# A lower bound from local energies: 6 electrons in 4 orbitals of hydrazoic acid

Hydrazoic acid (HN₃, SMILES N=[N+]=[N-], with its heavy atoms numbered from the left). Bond lengths in Å: N1–N2 1.19; N2–N3 1.12. We keep 6 electrons in 4 atom-centred combinations of RHF/cc-pVDZ orbitals, and freeze the other 16. They are 1 = sp(N3), 2 = p(N2), 3 = p(N3), 4 = p(N1). Only the Coulomb integrals (pp|qq) and the larger exchange integrals (pq|pq) are kept, and the mean field of the others is included in h.

H = Σ h_pq E_pq + ½ Σ (pq|rs) (E_pq E_rs − δ_qr E_ps), where E_pq = a†_p↑ a_q↑ + a†_p↓ a_q↓. It is defined by these rounded integrals, in units of 10 millihartree, with h_pq = h_qp and (pq|rs) = (qp|rs) = (rs|pq). Any others are zero.
h11 = −299, h22 = −255, h33 = −276, h44 = −198, h23 = −21, h24 = −19, h34 = 5
(11|11) = 77, (11|22) = 34, (11|33) = 66, (11|44) = 20, (22|22) = 78, (22|33) = 41, (22|44) = 39, (33|33) = 73, (33|44) = 23, (44|44) = 70
(13|13) = 10

Proved bounds are rounded outwards, and the gaps between them come from the printed numbers. Means, estimates and other approximate numbers below are rounded one at a time, so a list of them can miss its exact total in the last digit, and one that shows as zero may just be small. The bounds and gains that are used to compare choices come from unrounded coefficients, so a proof with rounded ones can differ from them. Choices that are combined are tuned again together, so their gains do not simply add.

The aim is to bound the lowest energy E with three up and three down electrons from below, using only a guess at the sizes of the ground state's amplitudes.

## A trial state

For an upper bound use a Gutzwiller state ψ. Start from the determinant with these molecular orbitals, given as unnormalized combinations of orbitals 1 to 4:
two electrons in each of (1, 0, 0, 0), (0, 3, 5, 0) and (0, 2, −1, 5)
Expand it in occupations of the original orbitals, and multiply each term by g_p for every doubly occupied p, with g = (1, 0.9, 0.5, 0.6).
Let z1 be the number of electrons in orbital 1 minus one, m1 its up electrons minus its down electrons, and so on. Summing exactly over the determinants of ψ gives, after rounding,
⟨z⟩ ≈ (1.00, 0.17, 0.29, 0.54)
⟨z²⟩ ≈ (1.00, 0.43, 0.40, 0.58)
The off-diagonal elements of h contribute −58.65 to its energy and the rest of H −934.52, both rounded up, so E ≤ −993.17.

## One square for each pair of determinants

Choose any positive number u_I for each determinant I. If H connects I and J by the element t, take the vector v = u_J |I⟩ ± u_I |J⟩, with the sign of t. The nonnegative operator |t| v v†/(u_I u_J) has that same element, and has |t| u_J/u_I and |t| u_I/u_J on its diagonal. Subtracting one of these for every such pair leaves a diagonal operator, with the values
e_I = H_II − Σ_J |H_IJ| u_J/u_I, summed over J ≠ I.
So E is at least the lowest of these local energies, which is Barta's inequality. The off-diagonal elements of H are the h_pq, for an electron that moves between p and q, and the exchange integrals (pq|pq), for two opposite spins that change places or a pair that moves. Measure the local energies from −946, the lowest H_II, and write a determinant by what each orbital holds.

Taking every u = 1 gives Gershgorin's bound.

The lowest local energies are those of these determinants, and of any with the same sum:
|22↑↓⟩: 0 − 21 − 19 − 2·5 = −50
|2↑↓2⟩: 3 − 2·21 − 19 − 5 = −63
|2↑2↓⟩: 12 − 2·19 − 21 − 5 = −52
So E ≥ −946 − 63 = −1009. The mean local energy, weighted by u², is about −12.00.
That mean is the energy of u itself when the signs are ignored, so no choice of u can give a bound above it.

## Improving the guess

Raising u for a determinant raises its own local energy and lowers its neighbours'. So u should grow where the local energy is lowest. Take u to be a product of factors g^f, like a Jastrow factor, where each f is a simple function of the occupations. These are the families to try:
- each orbital's charge: z1, z2, z3, z4
- Gutzwiller factors: z1², z2², z3², z4²
- spins across the strong hops: m2 m3, m2 m4
- charges across the strong hops: z2 z3, z2 z4
- both ends of a strong hop charged: z2² z3², z2² z4²
- other pairs of charges: z1 z2, z1 z3, z1 z4, z3 z4
- other coupled spins: m1 m3, m3 m4
A family is promising if it accounts for much of the variation in the local energy. So each round shows the share of its variance, weighted by u², that a least-squares fit gains from the family. But the bound depends only on the lowest local energies, so a family helps only if it tells those determinants from their neighbours. The last column is the lowest local energy with that family added, when all the g are tuned to make it highest (computed, not proved). We take the best by that column, for up to four rounds. After each choice we tune the g with a preference for values near 1, round them, and then adjust them in steps of 0.01 to raise the bound. That preference, as well as the rounding, can leave the bound below the value in the table.

## Round 1

| family | share of the variance | lowest local energy |
| --- | --- | --- |
| each orbital's charge | 86% | −56.6 |
| Gutzwiller factors | 55% | −52.7 |
| spins across the strong hops | 33% | −53.2 |
| charges across the strong hops | 55% | −55.4 |
| both ends of a strong hop charged | 34% | −57.1 |
| other pairs of charges | 88% | −56.6 |
| other coupled spins | 22% | −59.9 |

Take Gutzwiller factors. Tuning, rounding and adjusting the g gives
u = 0.92^(z2²) · 0.91^(z3²) · 1.07^(z4²)

The lowest local energies are those of these determinants, and of any with the same sum, where the ratios are shown rounded:
|22↑↓⟩: 0 − 19·1.163 − 21·0.989 − 10·0.974 ≈ −52.61
|2↑↓2⟩: 3 − 42·0.8372 − 19·0.8598 − 5·0.8505 ≈ −52.75
|2022⟩: 36 − 42·1.1945 − 38·1.0158 ≈ −52.77
So E ≥ −946 − 52.77 = −998.77. The mean local energy, weighted by u², is about −13.62.

## Round 2

| family | share of the variance | lowest local energy |
| --- | --- | --- |
| each orbital's charge | 44% | −47.3 |
| spins across the strong hops | 2% | −52.7 |
| charges across the strong hops | 39% | −47.5 |
| both ends of a strong hop charged | 2% | −52.7 |
| other pairs of charges | 47% | −47.3 |
| other coupled spins | 2% | −52.7 |

Take other pairs of charges. Tuning, rounding and adjusting the g gives
u = 0.95^(z2²) · 0.76^(z3²) · 0.76^(z4²) · 1.25^(z1 z2) · 1.43^(z1 z3) · 1.86^(z1 z4) · 1.04^(z3 z4)

The lowest local energies are those of these determinants, and of any with the same sum, where the ratios are shown rounded:
|22↑↓⟩: 0 − 19·1.1904 − 21·0.9152 − 5·0.7224 − 5·0.4270 ≈ −47.58
|2↑↓2⟩: 3 − 21·0.8590 − 19·0.8401 − 21·0.6068 − 5·0.7688 ≈ −47.59
|2↑2↓⟩: 12 − 21·1.0927 − 19·1.1173 − 19·0.4666 − 5·1.3007 ≈ −47.54
So E ≥ −946 − 47.59 = −993.59. The mean local energy, weighted by u², is about −34.74.

## Round 3

| family | share of the variance | lowest local energy |
| --- | --- | --- |
| each orbital's charge | 1% | −47.3 |
| spins across the strong hops | 1% | −47.3 |
| charges across the strong hops | 1% | −47.3 |
| both ends of a strong hop charged | 1% | −47.3 |
| other coupled spins | 1% | −47.3 |

None of these beats the previous table's best by more than 2 millihartree, so stop.

## Where the slack is

The bound is about 0.42 below the upper bound. In ψ the squares account for 0.21 of that, and local energies above the lowest for 0.20. Rounding accounts for the remaining 0.01. A perfect u would give about −993.30 (computed, not proved), which is the lowest energy if every off-diagonal element of H is made negative. That is E itself, to these digits, so the fermions' signs cost nothing here.

## Result

So −993.59 ≤ E ≤ −993.17 is proved for this Hamiltonian. The window is 0.42 wide (about 4.2 millihartree). Diagonalizing in floating point gives E ≈ −993.30, which isn't part of the proof.

# The same method for 6 electrons in 5 orbitals of thioketene

Thioketene (C₂H₂S, SMILES C=C=S, with its heavy atoms numbered from the left). Bond lengths in Å: C1–C2 1.29; C2–S 1.56. We keep 6 electrons in 5 atom-centred combinations of RHF/6-31G orbitals, and freeze the other 24. They are 1 = sp(C2→S), 2 = sp(S→C2), 3 = p(C1), 4 = p(C2), 5 = p(S). Only the Coulomb integrals (pp|qq) and the larger exchange integrals (pq|pq) are kept, and the mean field of the others is included in h.

H = Σ h_pq E_pq + ½ Σ (pq|rs) (E_pq E_rs − δ_qr E_ps), where E_pq = a†_p↑ a_q↑ + a†_p↓ a_q↓. It is defined by these rounded integrals, in units of 10 millihartree, with h_pq = h_qp and (pq|rs) = (qp|rs) = (rs|pq). Any others are zero.
h11 = −281, h22 = −231, h33 = −164, h44 = −238, h55 = −205, h12 = −50, h34 = −16, h35 = 3, h45 = −13
(11|11) = 84, (11|22) = 46, (11|33) = 29, (11|44) = 64, (11|55) = 34, (22|22) = 59, (22|33) = 19, (22|44) = 35, (22|55) = 47, (33|33) = 61, (33|44) = 34, (33|55) = 17, (44|44) = 65, (44|55) = 29, (55|55) = 48
(14|14) = 8, (25|25) = 5

The aim is to bound the lowest energy E with three up and three down electrons from below, using only a guess at the sizes of the ground state's amplitudes.

## A trial state

For an upper bound use a Gutzwiller state ψ. Start from the determinant with these molecular orbitals, given as unnormalized combinations of orbitals 1 to 5:
two electrons in each of (20, 17, 0, 0, 0), (0, 0, 20, 14, 1) and (0, 0, −1, 1, 5)
Expand it in occupations of the original orbitals, and multiply each term by g_p for every doubly occupied p, with g = (0.85, 0.9, 0.5, 0.9, 0.7).
Summing exactly over the determinants of ψ gives, after rounding,
⟨z⟩ ≈ (0.12, −0.12, 0.12, 0.06, 0.82)
⟨z²⟩ ≈ (0.44, 0.44, 0.33, 0.37, 0.82)
The off-diagonal elements of h contribute −138.42 to its energy and the rest of H −783.28, both rounded up, so E ≤ −921.70.

## One square for each pair of determinants

The off-diagonal elements of H are the h_pq, for an electron that moves between p and q, and the exchange integrals (pq|pq), for two opposite spins that change places or a pair that moves. Measure the local energies from −808, the lowest H_II, and write a determinant by what each orbital holds.

Taking every u = 1 gives Gershgorin's bound.

The lowest local energies are those of these determinants, and of any with the same sum:
|↑↓↓↑2⟩: 0 − 2·50 − 2·16 − 13 − 3 = −148
|↑↓↑↓2⟩: 8 − 2·50 − 2·16 − 13 − 8 − 3 = −148
|20202⟩: 21 − 2·50 − 2·16 − 2·13 − 8 − 5 = −150
So E ≥ −808 − 150 = −958. The mean local energy, weighted by u², is about −64.28.

## Improving the guess

Take u to be a product of factors g^f, like a Jastrow factor, where each f is a simple function of the occupations. These are the families to try:
- each orbital's charge: z1, z2, z3, z4, z5
- Gutzwiller factors: z1², z2², z3², z4², z5²
- spins across the strong hops: m1 m2, m3 m4
- charges across the strong hops: z1 z2, z3 z4
- both ends of a strong hop charged: z1² z2², z3² z4²
- other pairs of charges: z1 z3, z1 z4, z1 z5, z2 z4, z2 z5
- other coupled spins: m1 m4, m2 m5, m3 m5, m4 m5
The last column is the lowest local energy with that family added, when all the g are tuned to make it highest (computed, not proved).

## Round 1

| family | share of the variance | lowest local energy |
| --- | --- | --- |
| each orbital's charge | 9% | −138.3 |
| Gutzwiller factors | 15% | −139.2 |
| spins across the strong hops | 38% | −148.5 |
| charges across the strong hops | 31% | −148.5 |
| both ends of a strong hop charged | 5% | −148.6 |
| other pairs of charges | 35% | −148.0 |
| other coupled spins | 11% | −141.2 |

Take each orbital's charge. Tuning, rounding and adjusting the g gives
u = 0.71^(z3) · 0.75^(z4) · 1.9^(z5)

The lowest local energies are those of these determinants, and of any with the same sum, where the ratios are shown rounded:
|↑↓↓↑2⟩: 0 − 100·1.0000 − 16·1.0563 − 16·0.9467 − 13·0.3947 − 3·0.3737 ≈ −138.30
|↑↓↑↓2⟩: 8 − 108·1.0000 − 16·1.0563 − 16·0.9467 − 13·0.3947 − 3·0.3737 ≈ −138.30
|↑↓↑2↓⟩: 19 − 100·1.000 − 13·2.533 − 16·0.947 − 3·2.676 − 3·0.374 ≈ −138.23
So E ≥ −808 − 138.31 = −946.31. The mean local energy, weighted by u², is about −62.80.

## Round 2

| family | share of the variance | lowest local energy |
| --- | --- | --- |
| Gutzwiller factors | 12% | −128.5 |
| spins across the strong hops | 34% | −132.9 |
| charges across the strong hops | 27% | −133.7 |
| both ends of a strong hop charged | 1% | −132.7 |
| other pairs of charges | 36% | −138.3 |
| other coupled spins | 5% | −138.2 |

Take Gutzwiller factors. Tuning, rounding and adjusting the g gives
u = 0.87^(z1) · 0.79^(z2) · 1.14^(z3) · 0.82^(z4) · 1.58^(z5) · 0.97^(z1²) · 0.96^(z2²) · 0.64^(z3²) · 1.16^(z4²) · 0.93^(z5²)

The lowest local energies are those of these determinants, and of any with the same sum, where the ratios are shown rounded:
|↑↓2↑↓⟩: 26 − 50·1.0255 − 50·0.8456 − 13·2.0787 − 16·1.3037 − 13·0.5599 − 3·2.0140 ≈ −128.76
|↑↓022⟩: 32 − 32·1.8726 − 50·1.0255 − 50·0.8456 − 6·1.2122 ≈ −128.75
|↑↓2↓↑⟩: 39 − 50·1.0255 − 50·0.8456 − 13·2.0787 − 16·1.3037 − 13·1.0000 − 13·0.5599 − 3·2.0140 ≈ −128.76
So E ≥ −808 − 128.76 = −936.76. The mean local energy, weighted by u², is about −70.30.

## Round 3

| family | share of the variance | lowest local energy |
| --- | --- | --- |
| spins across the strong hops | 42% | −128.5 |
| charges across the strong hops | 45% | −125.1 |
| both ends of a strong hop charged | 11% | −128.5 |
| other pairs of charges | 51% | −117.0 |
| other coupled spins | 14% | −128.0 |

Take other pairs of charges. Tuning, rounding and adjusting the g gives
u = 0.62^(z1) · 1.01^(z2) · 0.95^(z3) · 0.84^(z4) · 2.01^(z5) · 0.97^(z1²) · 0.9^(z2²) · 0.72^(z3²) · 0.94^(z4²) · 0.86^(z5²) · 1.7^(z1 z3) · 1.89^(z1 z4) · 1.49^(z1 z5) · 1.21^(z2 z4) · 0.76^(z2 z5)

The lowest local energies are those of these determinants, and of any with the same sum, where the ratios are shown rounded:
|↑↓↓↑2⟩: 0 − 50·1.0506 − 50·0.7254 − 16·0.7654 − 16·0.5984 − 13·0.4568 − 3·0.3957 ≈ −117.75
|↑↓↑↓2⟩: 8 − 50·1.0506 − 50·0.7254 − 16·0.7654 − 16·0.5984 − 8·1.0000 − 13·0.4568 − 3·0.3957 ≈ −117.75
|02↑2↓⟩: 35 − 100·1.0983 − 13·1.7442 − 16·0.7959 − 3·1.1360 − 8·0.3721 − 3·0.3375 ≈ −117.64
So E ≥ −808 − 117.75 = −925.75. The mean local energy, weighted by u², is about −81.07.

## Round 4

| family | share of the variance | lowest local energy |
| --- | --- | --- |
| spins across the strong hops | 47% | −117.0 |
| charges across the strong hops | 0% | −117.0 |
| both ends of a strong hop charged | 1% | −117.0 |
| other coupled spins | 15% | −116.9 |

None of these beats the previous table's best by more than 2 millihartree, so stop.

## Where the slack is

The bound is about 4.05 below the upper bound. In ψ the squares account for 2.60 of that, and local energies above the lowest for 1.45. A perfect u would give about −922.60 (computed, not proved), which is the lowest energy if every off-diagonal element of H is made negative. The rest of the way to E is the price of ignoring the signs, which can't all be favourable around every loop of moves.

## Result

So −925.75 ≤ E ≤ −921.70 is proved for this Hamiltonian. The window is 4.05 wide (about 41 millihartree). Diagonalizing in floating point gives E ≈ −922.58, which isn't part of the proof.

# The same method for the π and unpaired electrons of the radical FN=[SiH]

The radical FHNSi (SMILES FN=[SiH]). Bond lengths in Å: N–Si 1.61. We keep 5 electrons in 4 atom-centred combinations of ROHF/6-31G* orbitals of the doublet, and freeze the other 26. They are 1 = p(F), 2 = p(N), 3 = p(Si), 4 = sp(Si). Only the Coulomb integrals (pp|qq) and the larger exchange integrals (pq|pq) are kept, and the mean field of the others is included in h.

H = Σ h_pq E_pq + ½ Σ (pq|rs) (E_pq E_rs − δ_qr E_ps), where E_pq = a†_p↑ a_q↑ + a†_p↓ a_q↓. It is defined by these rounded integrals, in units of 5 millihartree, with h_pq = h_qp and (pq|rs) = (qp|rs) = (rs|pq). Any others are zero.
h11 = −452, h22 = −368, h33 = −250, h44 = −261, h12 = −15, h23 = −20
(11|11) = 183, (11|22) = 65, (11|33) = 37, (11|44) = 36, (22|22) = 140, (22|33) = 56, (22|44) = 52, (33|33) = 76, (33|44) = 68, (44|44) = 85
(34|34) = 7

The aim is to bound the lowest energy E with three up and two down electrons from below, using only a guess at the sizes of the ground state's amplitudes.

## A trial state

For an upper bound use a Gutzwiller state ψ. Start from the determinant with these molecular orbitals, given as unnormalized combinations of orbitals 1 to 4:
two electrons in each of (10, 0, −1, 0) and (0, 10, 9, 0)
one up electron in (0, 0, 0, 1)
Expand it in occupations of the original orbitals, and multiply each term by g_p for every doubly occupied p, with g = (0.8, 0.9, 0.4, 1).
Summing exactly over the determinants of ψ gives, after rounding,
⟨z⟩ ≈ (0.99, 0.28, −0.27, 0.00)
⟨z²⟩ ≈ (0.99, 0.37, 0.36, 0.00)
The off-diagonal elements of h contribute −37.239 to its energy and the rest of H −1143.697, both rounded up, so E ≤ −1180.93.

## One square for each pair of determinants

The off-diagonal elements of H are the h_pq, for an electron that moves between p and q, and the exchange integrals (pq|pq), for two opposite spins that change places or a pair that moves. Measure the local energies from −1155, the lowest H_II, and write a determinant by what each orbital holds.

Taking every u = 1 gives Gershgorin's bound.

The lowest local energies are those of these determinants, and of any with the same sum:
|2↓↑↑⟩: 0 − 2·20 − 15 = −55
|2↑↓↑⟩: 7 − 2·20 − 15 − 7 = −55
|2↑02⟩: 7 − 20 − 15 − 7 = −35
So E ≥ −1155 − 55 = −1210. The mean local energy, weighted by u², is about 69.75.

## Improving the guess

Take u to be a product of factors g^f, like a Jastrow factor, where each f is a simple function of the occupations. These are the families to try:
- each orbital's charge: z1, z2, z3, z4
- Gutzwiller factors: z1², z2², z3², z4²
- each orbital's spin: m1, m2, m3, m4
- spins across the strong hops: m1 m2, m2 m3
- charges across the strong hops: z1 z2, z2 z3
- both ends of a strong hop charged: z1² z2², z2² z3²
- other pairs of charges: z1 z3, z1 z4, z2 z4, z3 z4
- other coupled spins: m3 m4
The last column is the lowest local energy with that family added, when all the g are tuned to make it highest (computed, not proved).

## Round 1

| family | share of the variance | lowest local energy |
| --- | --- | --- |
| each orbital's charge | 82% | −42.7 |
| Gutzwiller factors | 15% | −36.2 |
| each orbital's spin | 1% | −52.1 |
| spins across the strong hops | 3% | −40.9 |
| charges across the strong hops | 20% | −40.2 |
| both ends of a strong hop charged | 5% | −43.4 |
| other pairs of charges | 46% | −55.0 |
| other coupled spins | 1% | −55.0 |

Take Gutzwiller factors. Tuning, rounding and adjusting the g gives
u = 2.36^(z1²) · 0.59^(z2²) · 1.38^(z3²)

The lowest local energies are those of these determinants, and of any with the same sum, where the ratios are shown rounded:
|2↓↑↑⟩: 0 − 40·0.8142 − 15·0.2500 ≈ −36.32
|2↑↓↑⟩: 7 − 40·0.8142 − 7·1.0000 − 15·0.2500 ≈ −36.32
|220↑⟩: 13 − 40·1.2282 ≈ −36.13
So E ≥ −1155 − 36.32 = −1191.32. The mean local energy, weighted by u², is about 78.14.

## Round 2

| family | share of the variance | lowest local energy |
| --- | --- | --- |
| each orbital's charge | 83% | −29.3 |
| each orbital's spin | 0% | −34.3 |
| spins across the strong hops | 0% | −35.6 |
| charges across the strong hops | 15% | −29.3 |
| both ends of a strong hop charged | 2% | −35.5 |
| other pairs of charges | 68% | −29.5 |
| other coupled spins | 0% | −36.2 |

Take each orbital's charge. Tuning, rounding and adjusting the g gives
u = 1.8^(z1²) · 0.79^(z2²) · 0.73^(z3²) · 1.8^(z1) · 0.95^(z2) · 0.58^(z3) · 1.02^(z4)

The lowest local energies are those of these determinants, and of any with the same sum, where the ratios are shown rounded:
|2↓↑↑⟩: 0 − 20·0.9446 − 20·0.3521 − 15·0.2316 ≈ −29.41
|2↑↓↑⟩: 7 − 20·0.9446 − 20·0.3521 − 7·1.0000 − 15·0.2316 ≈ −29.41
|↑202⟩: 80 − 15·4.3171 − 40·1.0587 − 7·0.3233 ≈ −29.37
So E ≥ −1155 − 29.41 = −1184.41. The mean local energy, weighted by u², is about −2.95.

## Round 3

| family | share of the variance | lowest local energy |
| --- | --- | --- |
| each orbital's spin | 3% | −27.2 |
| spins across the strong hops | 4% | −28.3 |
| charges across the strong hops | 7% | −28.3 |
| both ends of a strong hop charged | 4% | −28.3 |
| other pairs of charges | 7% | −28.3 |
| other coupled spins | 1% | −29.3 |

Take each orbital's spin. Tuning, rounding and adjusting the g gives
u = 1.97^(z1²) · 0.78^(z2²) · 0.76^(z3²) · 1.97^(z1) · 0.97^(z2) · 0.57^(z3) · 0.92^(z4) · 0.93^(m1) · 0.77^(m2) · 0.83^(m3) · 1.73^(m4)

The lowest local energies are those of these determinants, and of any with the same sum, where the ratios are shown rounded:
|2↓↑↑⟩: 0 − 20·0.9359 − 20·0.3232 − 15·0.1614 ≈ −27.60
|2↑20⟩: 32 − 20·1.883 − 7·2.605 − 15·0.235 ≈ −27.42
|↓2↑↑⟩: 76 − 15·6.195 − 20·0.531 ≈ −27.55
So E ≥ −1155 − 27.61 = −1182.61. The mean local energy, weighted by u², is about −18.61.

## Round 4

| family | share of the variance | lowest local energy |
| --- | --- | --- |
| spins across the strong hops | 1% | −26.8 |
| charges across the strong hops | 9% | −27.0 |
| both ends of a strong hop charged | 6% | −27.0 |
| other pairs of charges | 9% | −27.0 |
| other coupled spins | 1% | −27.1 |

Take spins across the strong hops. Tuning, rounding and adjusting the g gives
u = 1.91^(z1²) · 0.91^(z2²) · 0.98^(z3²) · 1.93^(z1) · 0.97^(z2) · 0.56^(z3) · 0.94^(z4) · 0.88^(m1) · 0.89^(m2) · 0.98^(m3) · 1.3^(m4) · 1.41^(m1 m2) · 0.66^(m2 m3)

The lowest local energies are those of these determinants, and of any with the same sum, where the ratios are shown rounded:
|2↓↑↑⟩: 0 − 20·0.9259 − 20·0.3086 − 15·0.1598 ≈ −27.09
|2↑↓↑⟩: 7 − 20·1.1226 − 20·0.3742 − 15·0.1563 − 7·0.2475 ≈ −27.01
|2↑20⟩: 32 − 20·1.771 − 7·2.818 − 15·0.237 ≈ −26.70
So E ≥ −1155 − 27.09 = −1182.09. The mean local energy, weighted by u², is about −15.47.

## Where the slack is

The bound is about 1.16 below the upper bound. In ψ the squares account for 0.86 of that, and local energies above the lowest for 0.29. Rounding accounts for the remaining 0.01. A perfect u would give about −1181.71 (computed, not proved), which is the lowest energy if every off-diagonal element of H is made negative. That is E itself, to these digits, so the fermions' signs cost nothing here.

## Result

So −1182.09 ≤ E ≤ −1180.93 is proved for this Hamiltonian. The window is 1.16 wide (about 5.8 millihartree). Diagonalizing in floating point gives E ≈ −1181.71, which isn't part of the proof.